Symmetry sectors of spinless fermions on a square pyramid

The bonds ⟨ij⟩ are 1–2, 1–4, 1–5, 2–3, 2–5, 3–4, 3–5, 4–5. N fermions have H = Σ [V nᵢnⱼ − t(cᵢ†cⱼ + cⱼ†cᵢ)]. Enclose the lowest eigenvalue E₀, and find its symmetry, for
  (a) N = 2; t = −1; V = 1
  (b) N = 2; t = −1; V = 3
  (c) N = 2; t = −2; V = 1 on 1–2, 1–4, 2–3, 3–4 and −2 elsewhere
  (d) N = 2; t = −1; V = −2

Bounds are rounded outwards (lower ones down, upper ones up), and the distance from E₀ to the levels of any other sector is rounded down.

(a) Label each site by its occupation, and order the creation operators by site. A symmetry relabels them, and reordering gives a sign. Split the 10 states by their signs under the site swap (1 2)(3 4) and the site swap (1 3)(2 4). In a sector, the amplitudes of a few configurations fix the rest, and each row below gives Hψ at one of them.

Sector (+ +), on 10001: one level, 3.

Sector (+ −), on 10100, 10010, 10001: [[0, 2, 2], [2, 1, 2], [1, 1, 1]]. Its characteristic polynomial is x³ − 2x² − 7x − 2. At x = −1.6 − u, it is −(u³ + 6.8u² + 7.08u + 0.016), which has no zero for u ≥ 0, and at x = −1.59 it has the other sign, about 0.054. So the lowest root lies between −1.6 and −1.59.

Sector (− +), on 11000, 10010, 10001: [[1, 0, 2], [0, 1, 2], [1, 1, −1]]. Its polynomial is x³ − x² − 5x + 5 = (x − 1)(x² − 5). The lowest root is −√5 ≈ −2.2361.

Sector (− −), on 11000, 10100, 10001: [[1, 2, 2], [2, 0, 2], [1, 1, 1]]. Its polynomial is that of (+ −).

So E₀ = −√5 ≈ −2.2361, in sector (− +). Every level of the other sectors is at least 0.63 higher. A bound from the fully symmetric sector alone would have been false.

(b) Split the 10 states by their signs under the site swap (1 2)(3 4) and the site swap (1 3)(2 4).

Sector (+ +), on 10001: one level, 5.

Sector (+ −), on 10100, 10010, 10001: [[0, 2, 2], [2, 3, 2], [1, 1, 3]]. Its polynomial is x³ − 6x² + x + 10. At x = −1.12 − u, it is −(u³ + 9.36u² + 18.2032u + 0.0513…), and at x = −1.11 it is about 0.13. So the lowest root lies between −1.12 and −1.11.

Sector (− +), on 11000, 10010, 10001: [[3, 0, 2], [0, 3, 2], [1, 1, 1]]. Each diagonal entry, less the sizes of the rest of its row, gives the start of a Gershgorin disc: 1, 1, −1. So no level is below −1.

Sector (− −), on 11000, 10100, 10001: [[3, 2, 2], [2, 0, 2], [1, 1, 3]]. Its polynomial is that of (+ −).

So −1.12 ≤ E₀ ≤ −1.11, in sectors (+ −) and (− −). Every level of the other sectors is at least 0.11 higher. A bound from the fully symmetric sector alone would have been false.

(c) Split the 10 states by their signs under the site swap (1 2)(3 4) and the site swap (1 3)(2 4).

Sector (+ +), on 10001: one level, 2.

Sector (+ −), on 10100, 10010, 10001: [[0, 4, 4], [4, 1, 4], [2, 2, −2]]. Its polynomial is x³ + x² − 34x − 88 = (x + 4)(x² − 3x − 22). The factor x² − 3x − 22 first vanishes at 3/2 − √97/2 ≈ −3.42. The lowest root is −4.

Sector (− +), on 11000, 10010, 10001: [[1, 0, 4], [0, 1, 4], [2, 2, −6]]. Its polynomial is x³ + 4x² − 27x + 22 = (x − 1)(x² + 5x − 22). The lowest root is −5/2 − √113/2 ≈ −7.8151.

Sector (− −), on 11000, 10100, 10001: [[1, 4, 4], [4, 0, 4], [2, 2, −2]]. Its polynomial is that of (+ −).

So E₀ = −5/2 − √113/2 ≈ −7.8151, in sector (− +). Every level of the other sectors is at least 3.81 higher. A bound from the fully symmetric sector alone would have been false.

(d) Split the 10 states by their signs under the site swap (1 2)(3 4) and the site swap (1 3)(2 4).

Sector (+ +), on 10001: one level, 0.

Sector (+ −), on 10100, 10010, 10001: [[0, 2, 2], [2, −2, 2], [1, 1, −2]]. Its polynomial is x³ + 4x² − 4x − 20. At x = −3.6 − u, it is −(u³ + 6.8u² + 6.08u + 0.416), and at x = −3.5 it is 0.125. So the lowest root lies between −3.6 and −3.5.

Sector (− +), on 11000, 10010, 10001: [[−2, 0, 2], [0, −2, 2], [1, 1, −4]]. Its polynomial is x³ + 8x² + 16x + 8 = (x + 2)(x² + 6x + 4). The lowest root is −3 − √5 ≈ −5.2361.

Sector (− −), on 11000, 10100, 10001: [[−2, 2, 2], [2, 0, 2], [1, 1, −2]]. Its polynomial is that of (+ −).

So E₀ = −3 − √5 ≈ −5.2361, in sector (− +). Every level of the other sectors is at least 1.63 higher. A bound from the fully symmetric sector alone would have been false.